Weighted clusters for the SU(3) Heisenberg model on the maple-leaf lattice with centred hexagons, J = (1, 0.2, 1, 0.8)

SU(3) spins, each with three colours, sit on the infinite maple-leaf lattice with centred hexagons. Its 2D cell has seven sites (A1 to A6, B), and A5(0,−1) is A5 shifted by (0,−1) cells. Each cell's 21 bonds form four symmetry classes:
class 1, J₁ = 1: A1–A3, A1–A4, A2–A5(0,−1), A2–A6(0,−1), A3–A4, A5–A6 (making triangles)
class 2, J₂ = 0.2: A1–A2, A3–A6, A4–A5(1,0) (making dimers)
class 3, J₃ = 1: A1–A5(1,0), A1–A6(0,−1), A2–A3, A2–A4(−1,−1), A3–A5, A4–A6 (making hexagons)
class 4, J₄ = 0.8: A1–B(1,0), A2–B, A3–B, A4–B(1,1), A5–B, A6–B(1,1) (spokes, making six-arm stars)
H = Σ J Pᵢⱼ counts each bond once. Pᵢⱼ swaps two sites' colours. Bound the ground-state energy per site, e.

Bounds are rounded outwards (lower ones down, upper ones up). Unless stated otherwise, gaps and percentages come from the printed numbers.

Let p₁, p₂, p₃, p₄ be the means of ⟨P⟩ over each class. Then e = (6/7)p₁ + (3/35)p₂ + (6/7)p₃ + (24/35)p₄. The contents of Young diagrams with at most three rows show 2p₁ + 2p₃ + p₄ ≥ −2 on a five-arm star (A1, A3, A4, A5(1,0), A6(0,−1), B(1,0)), 6p₄ ≥ −2 on a six-arm star (B, A2, A3, A5, A1(−1,0), A4(−1,−1), A6(−1,−1)) and 2p₁ + p₂ + 2p₃ + p₄ ≥ −2 on a six-arm star (A1, A2, A3, A4, A5(1,0), A6(0,−1), B(1,0)). Multiplying by 12/35, 3/70 and 3/35 and summing gives e ≥ −0.9429.

Any state bounds e from above. These repeat a unit along the given cell vectors, perhaps with commuting or disjoint gates on top, so that interval arithmetic can evaluate them on the infinite lattice.
optimized unit | repeated by | e ≤
21 unentangled spins | (1,2) (1,−1) | 10⁻⁶
two 10-site and one 8-site cluster | (2,0) (0,2) | −0.4729
three 7-site clusters joined by six 3-site gates | (1,2) (1,−1) | −0.5749

For Anderson's cluster bound, spread one cell's total couplings, 6 for p₁, 0.6 for p₂, 6 for p₃ and 4.8 for p₄, over the matching terms in a cluster, to make an operator W. Averaged over its symmetry copies, ⟨W⟩ = 7e in the ground state, so e ≥ λ/7 for its lowest eigenvalue λ. The weights can be tuned, and other terms added with weights that cancel over equivalent places, since neither changes that average. These are five of 38 clusters tried with tuned weights, each the best trade-off of bound and simplicity in its size range, except IV, picked as a weaker contrast:
I, A1 with five of its six neighbours: A1, A5(1,0), B(1,0), A4, A6(0,−1), A3
II, A1 with its six neighbours and one further site: A1, A5(1,0), B(1,0), A4, A6(0,−1), A2, A3, A4(0,−1)
III, a triangle with six of its nine neighbours: A1, A6(0,−1), B(1,0), A5(1,0), A2, A4, A3, A4(0,−1), A2(1,0)
IV, a class-1 triangle with six of its nine neighbours: A1, A3, A4, A2, A6, A5(1,0), B, B(1,0), B(1,1)
V, A1 with its six neighbours and four further sites: A1, A5(1,0), B(1,0), A4, A6(0,−1), A2, A3, A3(1,0), A2(1,1), A6(1,0), A4(0,−1)

The table has certified lower bounds on e, with the number of free weights in brackets. The gap is from a row's best bound to the best trial state's energy, relative to 1.4035, that state's depth below the infinite-temperature energy 29/35.
cluster | sites | bonds by class | equal weights | tuned weights | added pair terms | added three-site terms | gap | seconds
I | 6 | 3+1+2+3 | −1.1264 | −0.9999 (5) | none free | −0.9996 (6) | 30% | 0.2
II | 8 | 4+2+4+4 | −1.1518 | −0.9365 (10) | −0.9323 (14) | −0.9142 (28) | 24% | 0.9
III | 9 | 4+2+5+5 | −1.1397 | −0.9012 (12) | −0.8771 (20) | −0.8423 (47) | 19% | 3
IV | 9 | 3+3+3+6 | −1.4201 | −1.3407 (1) | −1.3268 (2) | −1.3256 (4) | 53% | 0.7
V | 11 | 7+3+6+5 | −1.0320 | −0.8569 (17) | −0.8380 (35) | not run | 19% | 12
On V, tuned weights close 38% of the gap from −1.0320 and added pair terms 4.1%. The 8 sites of II beat the 9 of IV by 0.4114.

Number the sites of III from 1 to 9. Each row's terms share its weight evenly.
for | terms | equal weight | mean in a ground state of that W | tuned weight
p₁ | 1–6 | 1.5 | −0.832 | 2.409
p₁ | 1–7 | 1.5 | −0.572 | 2.988
p₁ | 2–5 | 1.5 | −0.843 | 0.743
p₁ | 6–7 | 1.5 | −0.884 | −0.14
p₂ | 1–5 | 0.3 | 0.730 | 0.656
p₂ | 4–6 | 0.3 | 0.143 | −0.056
p₃ | 1–2 | 1.2 | 0.087 | 2.747
p₃ | 1–4 | 1.2 | −0.386 | 2.39
p₃ | 2–8 | 1.2 | −0.494 | 0.33
p₃ | 5–7 | 1.2 | −0.387 | 0.357
p₃ | 8–9 | 1.2 | −0.711 | 0.176
p₄ | 1–3 | 0.96 | 0.111 | 2.453
p₄ | 2–3 | 0.96 | 0.412 | 0.928
p₄ | 3–4 | 0.96 | −0.512 | 0.596
p₄ | 3–8 | 0.96 | −0.458 | 0.31
p₄ | 3–9 | 0.96 | −0.881 | 0.513
Equal weights let p₄ be −0.881 on 3–9 but 0.412 on the equivalent 2–3. Tuning gives these two terms the weights 0.51 and 0.93, and both means become −0.347 in a mixture of the tuned W's lowest states. For the Young diagrams [3,3,3], [4,3,2], [5,2,2], [5,3,1], [4,4,1], W's lowest levels are −6.3084, −6.3080, −6.2626, −6.0599, −5.9113, and no other sector goes below the least of them. With these rounded weights, interval Cholesky factorization proves W ≥ −6.3085, so e ≥ −0.9013. The table's −0.9012 comes from a separate certificate, with the weights tuned to seven decimals.

That optimum still tells apart operators that the lattice makes equivalent. Added terms equalize the sets (a), (b) and (c) in turn, each the best of up to four tried, using five of the eight further free weights.
set | added terms | mean just before its turn | weight
(a) | P on 1–9 | 0.449 | 0.27
(a) | P on 4–8 | −0.024 | −0.27
(b) | P on 1–8 | 0.730 | −0.153
(b) | P on 2–4 | 0.759 | 0.304
(b) | P on 2–9 | 0.697 | −0.041
(b) | P on 4–9 | 0.552 | −0.11
(c) | P on 4–7 | 0.522 | −0.129
(c) | P on 5–6 | 0.750 | 0.129
The 16 earlier weights are now 2.281, 3.197, 0.623, −0.101, 0.649, −0.049, 2.854, 2.646, 0.138, 0.387, −0.025, 2.191, 1.023, 0.807, 0.134, 0.645. With this rounding, W ≥ −6.1673, so e ≥ −0.8811, a gain of 0.0202. With unrounded weights, the three steps bring 81%, 7% and 12% of the gain. The table's −0.8771 comes from a separate certificate, with all 20 free weights tuned to seven decimals.

The best lower bound is the table's entry for V with added pair terms, whose certificate isn't printed. So −0.8380 ≤ e ≤ −0.5749, which is 0.5749 to 0.8380 below the unentangled state's 0.
uncertified mean | optimum of cluster V | best trial state | difference × coefficient in e
p₁ | −0.4918 | −0.4179 | 0.0633
p₂ | 0.2464 | 0.2147 | −0.0027
p₃ | −0.2535 | −0.1053 | 0.1270
p₄ | −0.3212 | −0.2112 | 0.0754
The last column adds up to 0.2630, which differs from cluster V's gap of 0.2631 owing to rounding.

Retuning cluster III, without added terms, at other values of J₃ gives these bounds, beside its uncertified means:
J₃ | e ≥ | p₁ | p₂ | p₃ | p₄
0.25 | −0.8484 | −0.79 | 0.30 | 0.23 | −0.36
0.5 | −0.8257 | −0.69 | 0.26 | −0.02 | −0.36
0.75 | −0.8502 | −0.59 | 0.20 | −0.18 | −0.36
1.25 | −0.9715 | −0.45 | 0.25 | −0.36 | −0.33
1.5 | −1.0545 | −0.39 | 0.25 | −0.41 | −0.30
2 | −1.2540 | −0.29 | 0.25 | −0.51 | −0.22
Used as a trial state at another J₃, the original ground state has energy e + ((6/7)p₃)(J₃ − 1), which can't be below that row's bound. Since e ≤ −0.5749, J₃ = 2 gives p₃ ≥ (−1.2540 + 0.5749)/(6/7) ≥ −0.793 and J₃ = 0.25 gives p₃ ≤ (−0.8484 + 0.5749)/(−9/14) ≤ 0.426.